Frustrating spins 1 on an 8-site fragment of the triangular lattice

All 8 sites have spin s = 1. H = Σ J Sᵢ·Sⱼ over 11 bonds:
J = 3 on 1–3, 2–5, 3–4, 4–5
J = 1 on 3–6, 5–7, 6–8, 7–8
J = x on 4–6, 4–7, 6–7
As x rises from 0, bound the first point x* at which the ground state's total spin changes.

Bounds are rounded outwards (lower ones down, upper ones up), and the intercepts and slopes of the states' lines are rounded up. Percentages come from the printed bounds.

Write H = A + xB. For x ≤ 0, Lieb–Mattis applies to the sublattices {1,2,4,6,7} and {3,5,8}, of spins 5×1 = 5 and 3×1 = 3, so S = 2. Let E be the lowest energy with S = 2, and F that of the other 8 sectors. Certified diagonalization (<0.1 s) gives, at x = 0:
S | multiplets | energy ≥ | slope ⟨B⟩ ≤
0 | 91 | −19.420 | −0.348
1 | 232 | −20.311 | 0.939
2 | 280 | −21.740 | 2.529
3 | 238 | −19.847 | 2.581
4 | 154 | −17.018 | 2.696
5 | 76 | −11.546 | 2.467
The 3 sectors left out have energy ≥ −4.510.

Split B into solvable pieces, with S(…) summing spins:
  0.5 S(4,6,7)² ≥ 0
Subtract the squares' s(s+1) terms, 1.5×2 = 3. So B ≥ −3. By Weyl, F ≥ −20.311 − 3x while E's state at x = 0 gives E ≤ −21.739 + 2.529x, so x* ≥ 1.428/5.529 ≥ 0.258.

E and F are concave, so they lie above their chords and below their states' lines ⟨A⟩ + x⟨B⟩. The spin holds while one of E's lines is under F's chords, and has changed once one of F's lines is under E's chords. A coarse scan first finds the spin changed at x = 1, so start there.
x = 1: E ≥ −19.767 with line −17.793 − 1.972x, and F ≥ −20.792 (S = 1) with line −19.395 − 1.395x.
  −21.739 + 2.529x minus F's chord is −1.428 at 0 and 1.582 at 1, so x* ≥ 1×1.428/3.01 ≥ 0.47.
  −19.395 − 1.395x minus E's chord is 2.345 at 0 and −1.023 at 1, so x* ≤ 1×2.345/3.368 ≤ 0.70.
x = 0.6: E ≥ −20.319 with line −21.608 + 2.15x, and F ≥ −20.364 (S = 1) with line −19.909 − 0.757x.
  −21.608 + 2.15x minus F's chord is −1.297 at 0 and 0.046 at 0.6, so x* ≥ 0.6×1.297/1.343 ≥ 0.5794.
  −19.909 − 0.757x minus E's chord is 1.831 at 0 and −0.0442 at 0.6, so x* ≤ 0.6×1.831/1.8752 ≤ 0.5859.
x = 0.583: E ≥ −20.3555 with line −21.6184 + 2.1664x, and F ≥ −20.3513 (S = 1) with line −19.9234 − 0.7338x.
  [0, 0.583] is safe: at worst, at 0.583, −20.355 < −20.352.
  −21.6184 + 2.1664x minus F's chord is −0.0040888 at 0.583 and 0.04544 at 0.6, so x* ≥ 0.583 + 0.017×0.0040888/0.0495288 ≥ 0.5844.
  −19.9234 − 0.7338x minus E's chord is 0.0042946 at 0.583 and −0.04468 at 0.6, so x* ≤ 0.583 + 0.017×0.0042946/0.0489746 ≤ 0.5845.

So 0.5844 ≤ x* ≤ 0.5845. The width is 0.017% of the lower end, and Weyl's bound reached 44% of that end. To first order in x, S = 0 would cross at (−19.42 + 21.74)/(2.529 + 0.348) ≈ 0.806. Classical spins start to cant near 0.583. Further diagonalization finds a ground state with S = 1 at x = 0.586, 1, 1.5, 2, 3, 5 and 10.